A spin glass with local fields on the NbO net, repeating every 24 sites

The infinite NbO net consists of the integer points (x, y, z) with one or two odd coordinates, with metric R² = x² + y² + z². Spins σ = ±1 have H = −Σ J σσ′ − Σ η σ, with bonds on the pairs at R² = 1. The couplings have periods (2,2,2), (2,−2,2) and (−2,2,2). A cell's sites are a (1,0,0), b (0,1,0), c (2,−1,1), d (0,0,1), e (1,0,1), f (0,1,1), g (2,1,1), h (−1,2,1), i (1,2,1), j (1,−1,2), k (1,0,2), l (3,0,2), m (−1,1,2), n (0,1,2), o (1,1,2), p (2,1,2), q (1,2,2), r (0,3,2), s (0,0,3), t (2,0,3), u (2,1,3), v (0,2,3), w (1,2,3), x (1,1,4). Two letters name a bond, which may cross into the next cell. Unless listed, J = 1 and η = 0.

Sample 1: J = −1 on cs, de, ek, jk, jq, ko, mp, oq; η = −1 on b, f, q; η = 1 on c; η = 2 on d, x.
Sample 2: J = −1 on gs, hk, lm; η = −1 on g; η = 1 on e, j, t; η = −2 on u; η = 2 on d, m, s.
Sample 3: J = −1 on cn, df, gr, ko, pu, tu; η = −1 on h; η = 1 on a, x; η = −2 on i, q; η = 2 on j.
Sample 4: J = −1 on ah, hk, op, qw; η = −1 on g, o, v; η = 1 on i, q; η = 2 on d, x.

Bound each sample's ground-state energy per cell, E₀, over all configurations of the infinite lattice.

Per cell, E = −S + 2W, where S is the sum of the strengths |J| and |η|, and W is that sum over the broken (positive) terms. A loop with a negative product of J, or a path [a…b] with a negative product of J and its two end fields, must break one of these terms. If such loops and paths are weighted so that those through each term add to at most its strength, their total weight is at most W. Those tried here repeat no letter, paths have at most 6 terms, and loops must close in the infinite lattice.

Sample 1 has S = 56. Its shortest candidates have 3 terms ([bc], [bx], [df]), and the best weights give W ≥ 2. Breaking df, b in every cell (a single letter is a field) would pay for these, but gives [cnf] no break. Allowing up to 4, 5, 6 terms (9, 19, 66 candidates) gives 3, 4, 8.
The certificate puts weight 1 on [bx], [df], [cved], [qwlx], ahsgpm, cnmlis, fnoqit, hkoput. So E₀ ≥ −56 + 2·8 = −40.
Setting σ = −1 only on k, q breaks cs, de, hk, iq, mp, qw, b, f, so W = 8 and E₀ = −40. The shortest loops and paths proved 25% of W. A ground state can break terms with spare strength only at zero density, and here these are ae, ax, bc, bf, bj, du, dw, ek, gr, gv, jk, jq, jr, ru, rx, vw.

Sample 2 has S = 60. Its shortest candidates have 3 terms ([du], [tu]), and the best weights give W ≥ 2. Breaking du, tu in every cell would pay for these, but gives [evg] no break. Allowing up to 4, 5 terms (8, 29 candidates) gives 3, 6.
The certificate puts weight 1 on [du], [tu], [grj], [dwlm], [ekhs], [mpgs]. So E₀ ≥ −60 + 2·6 = −48.
Setting σ = +1 on the whole cell breaks gs, hk, lm, g, u, so W = 6 and E₀ = −48. The shortest loops and paths proved 33% of W.

Sample 3 has S = 57. Its shortest candidates have 3 terms ([ah], [jq]), and the best weights give W ≥ 2. Breaking ah, jq in every cell would pay for these, but gives [hkj] no break. Allowing up to 4, 5, 6, 8 terms (6, 16, 77, 133 candidates) gives 3, 4, 39/4, 10.
The certificate puts weight 1 on [jq], aedupm, cnoqwv, dfnmlw, ekopgv; 3/4 on grjkhs; 1/2 on [ah], [ilx], [axli], ahturx, [itfbj], [iscbx]; 1/4 on [hkj], [htfbj], bftisgrx, bcshturx, bcsiturj. So E₀ ≥ −57 + 2·10 = −37.
Setting σ = +1 only on d, j, k, r, u breaks bj, cn, de, dw, ek, hk, jq, rx, a, x, so W = 10 and E₀ = −37. The shortest loops and paths proved 20% of W. Strength is spare on iq, q.

Sample 4 has S = 57. Its shortest candidate has 3 terms ([oq]), and the best weights give W ≥ 1. Breaking oq in every cell would pay for it, but gives [dev] no break. Allowing up to 4, 5, 6 terms (8, 29, 93 candidates) gives 4, 4, 7.
The certificate puts weight 1 on [oq], [dwv], [grx], ahscbx, bfthkj, ekopgv, [iqwlx]. So E₀ ≥ −57 + 2·7 = −43.
Setting σ = +1 on the whole cell breaks ah, hk, op, qw, g, o, v, so W = 7 and E₀ = −43. The shortest loops and paths proved 14% of W. Strength is spare on ae, am, cn, cv, de, df, du, fn, gs, il, is, it, jq, jr, lm, mn, mp, no, pu, ru, tu, d.

All this took 0.9 s, with the cell's loops and paths already listed.